Gap of an XYZ ferromagnet at its factorizing field on the pyrochlore lattice

Spins ½ sit on the pyrochlore lattice (each site has 6 neighbours). H sums a term h over the bonds: P + (3/2)Q, where P projects on |↑↑⟩ − 2|↓↓⟩ and Q on the singlet. Bound the least nonzero level Δ in the limit of large tori.

All bounds are rounded outwards (lower ones down, upper ones up). The percentage width comes from the printed bounds.

In Pauli matrices, h = 5/8 − (23/40)XX′ − (7/40)YY′ − (1/8)ZZ′ − (3/20)(Z + Z′). The two uniform products of |↑⟩ ± (√2/2)|↓⟩ have zero energy, and overlap by 1/3 per site.

Upper bounds. Call one ground state's spin 0 and the orthogonal spin 1. Then h gives 01 the energy 23/20 and 11 the energy 1/5, with amplitude −7/20 for 01 ↔ 10 and −√2/5 for 01 ↔ 11. Waves of a few flips become orthogonal to both ground states on large tori. One flip spread evenly over all sites costs 6 × 4/5 = 24/5. The normalized uniform waves of one flip and two on bonds have the matrix [[24/5,−2√6/5], [−2√6/5,103/10]], whose lowest level gives Δ ≤ 4.64. Bloch waves of all configurations within 1, 2 moves of one flip (16, 96 per cell, 0.05 s) give 4.64, 4.62, and 96.3% of the best one's weight is on single flips. Allowing up to 4 moves gains nothing in the first 3 digits.

Lower bounds come from H² ≥ γH. In H², products of disjoint bonds are ≥ 0, and adjacent ones obey {h,h′} ≥ −c(h + h′), with c set by the worse parity sector of three spins:
on ↓↑↑, ↑↓↑, ↑↑↓, ↓↓↓: h + h′ = [[19,−15,0,−8], [−15,30,−15,0], [0,−15,19,−8], [−8,0,−8,32]]/20, {h,h′} = [[120,−285,289,−248], [−285,450,−285,240], [289,−285,120,−248], [−248,240,−248,512]]/400, c = 169/380
Also h ≤ h² ≤ (3/2)h. So each bond is left with γ = 1 − 10 × 169/380 ≈ −3.4, which proves nothing.

Knabe's argument squares the star of bonds at each site, which counts each adjacent pair once and each h² twice. The star of 6 has gap ≥ 0.955. Then each bond is left with γ = 0.955 + 0.955 − 3/2, and Δ ≥ 0.41.
The triangles of bonds have gap 7/5. Square each instead, correct the count of h², and pay c for the adjacent pairs left over. Then each bond is left with γ = 2 × 7/5 − 3/2 − 6 × 169/380 ≈ −1.4, which proves nothing.

A semidefinite program instead splits H² − γH, sharing out its nearby products and each P and Q among clusters so that every cluster's operator is ≥ 0:
clusters added | shapes so far | unknown weights | Δ ≥ | seconds
three connected sites | 2 | 4 | 0.245 | 0.03
a site with its neighbours and all their mutual bonds | 3 | 15 | 2.07 | 0.2
loops of 3 and 6 sites | 4 | 20 | 2.22 | 0.2
all connected sets of 4 | 8 | 46 | 2.22 | 0.4
all connected sets of 5 | 18 | 164 | 3.10 | 0.8
two loops with a common bond, up to 7 sites | 19 | 190 | 3.92 | 1
Without the products of disjoint bonds, the last row would give 1.67.

So 3.92 ≤ Δ ≤ 4.62, a width of 15% of the upper bound.